Partition function of an Ising spin glass on a wheel of 12 spokes

Spins σ = ±1 on sites a to m have H = −ΣJσσ′ over 24 bonds.
J = 1: ac, ad, af, ah, ai, aj, ak, al, am, bc, ef, gh, hi, ij, kl
J = −1: ab, ae, ag, bm, cd, de, fg, jk, lm
Bound ln Z at kT = 1.

Bounds are rounded outwards (lower ones down, upper ones up), and the gaps between them come from the printed numbers.

As a trial state, keep only the tree ab, ad, ag, ai, al, bm, cd, de, fg, hi, ij, kl. Correlations multiply along it, with t = tanh(1) = 0.7616, so the other bonds' J⟨σσ⟩ are: ac via d, −t²; ae via d, t²; af via g, t²; ah via i, t²; aj via i, t²; ak via l, t²; am via b, t²; bc via ad, t³; ef via dag, −t⁴; gh via ai, −t³; jk via ial, −t⁴; lm via ab, −t³. Gibbs–Bogoliubov adds (5t² − t³ − 2t⁴)/T to 13 ln 2 + 12 ln cosh(1), so ln Z ≥ 16.001. Retuning the tree's correlations gives 16.569, with al moving most, to 0.09.

If a random tree contains each bond with probability ρ, then H is the mean of tree models with couplings J/ρ, and convexity bounds ln Z from above. With the two trees
ab, ac, ae, af, ai, aj, am, de, gh, hi, kl, lm
ad, ag, ah, ak, al, bc, bm, cd, ef, fg, ij, jk
equally likely, ln Z ≤ 13 ln 2 + 12 ln cosh(2) ≤ 24.911. Over all 103,680 spanning trees, ρ is the effective resistance: 161/360 on ab, ac, ad, ae, af, ag, ah, ai, aj, ak, al, am; 199/360 on bc, bm, cd, de, ef, fg, gh, hi, ij, jk, kl, lm. That gives 24.930.

Any n sites can hold Σρ ≤ n − 1, and within that limit the best ρ evens out |J|/ρ. The densest part is the whole graph, with Σ|J| = 24 for twelve tree bonds. So ln Z ≤ 13 ln 2 + 12 ln cosh(2) ≤ 24.911, whatever the signs.

Splitting Z by the relative signs of some spins merges them into one, which feels the sum of their fields. Each line bounds one branch's ln Z with its own best ρ, after any constant ΣJσσ′/T among the merged spins.
a = c: field −e + f − g + h + i + j + k + l + m; 1 + 12 ln 2 + 9 ln cosh(17/9) + 2 ln cosh(1) ≤ 21.151
a = −c: field −2b + 2d − e + f − g + h + i + j + k + l + m; −1 + 12 ln 2 + 11 ln cosh(23/11) ≤ 22.860
a = c = h: field −e + f + 2i + j + k + l + m; 2 + 11 ln 2 + 5 ln cosh(2) + 2 ln cosh(3/2) + 3 ln cosh(1) ≤ 19.2619
a = c = −h: field −e + f − 2g + j + k + l + m; 11 ln 2 + 3 ln cosh(2) + 4 ln cosh(7/4) + 3 ln cosh(1) ≤ 17.2474
a = −c = h: field −2b + 2d − e + f + 2i + j + k + l + m; 11 ln 2 + 6 ln cosh(13/6) + 3 ln cosh(2) + ln cosh(1) ≤ 20.9528
a = −c = −h: field −2b + 2d − e + f − 2g + j + k + l + m; −2 + 11 ln 2 + 4 ln cosh(9/4) + 5 ln cosh(2) + ln cosh(1) ≤ 18.9551
The table sums Z over these branches and those of further splits, giving each its own retuned tree for the lower bound. The spins are picked greedily for the upper bound, in an untimed search. Gaps are relative to ln Z − 13 ln 2, which by enumeration is 7.971.
spins merged | ln Z ≥ | ln Z ≤ | gap | time
ac | 16.332 | 23.027 | 84% | 0.1 s
ach | 16.728 | 21.249 | 57% | 0.2 s
achk | 16.870 | 19.544 | 34% | 0.3 s
achke | 16.960 | 18.245 | 16% | 0.4 s
achkem | 16.982 | 16.986 | 0.050% | 0.4 s
achkemi | 16.982 | 16.983 | 0.013% | 0.4 s
achkemif | 16.982 | 16.983 | 0.013% | 0.3 s

Of twelve rings of 3 bonds, abc, acd, aef, agh, ajk and alm are frustrated; of twelve rings of 4 bonds, 10 are frustrated. Enumeration gives the levels −14 (×8), −12 (×52), −10 (×184), −8 (×424), … and ln Z = 16.982. Bethe's choice ρ = 1 gives 19.422, which the bounds already show to be too high. At other temperatures, without branching, ln Z is bounded as follows.
T | tree ≥ | exact | reweighted ≤
4 | 9.47 | 9.73 | 10.46
2 | 11.04 | 11.57 | 14.22
1/2 | 30.13 | 30.20 | 48.70
1/4 | 58.08 | 58.08 | 96.70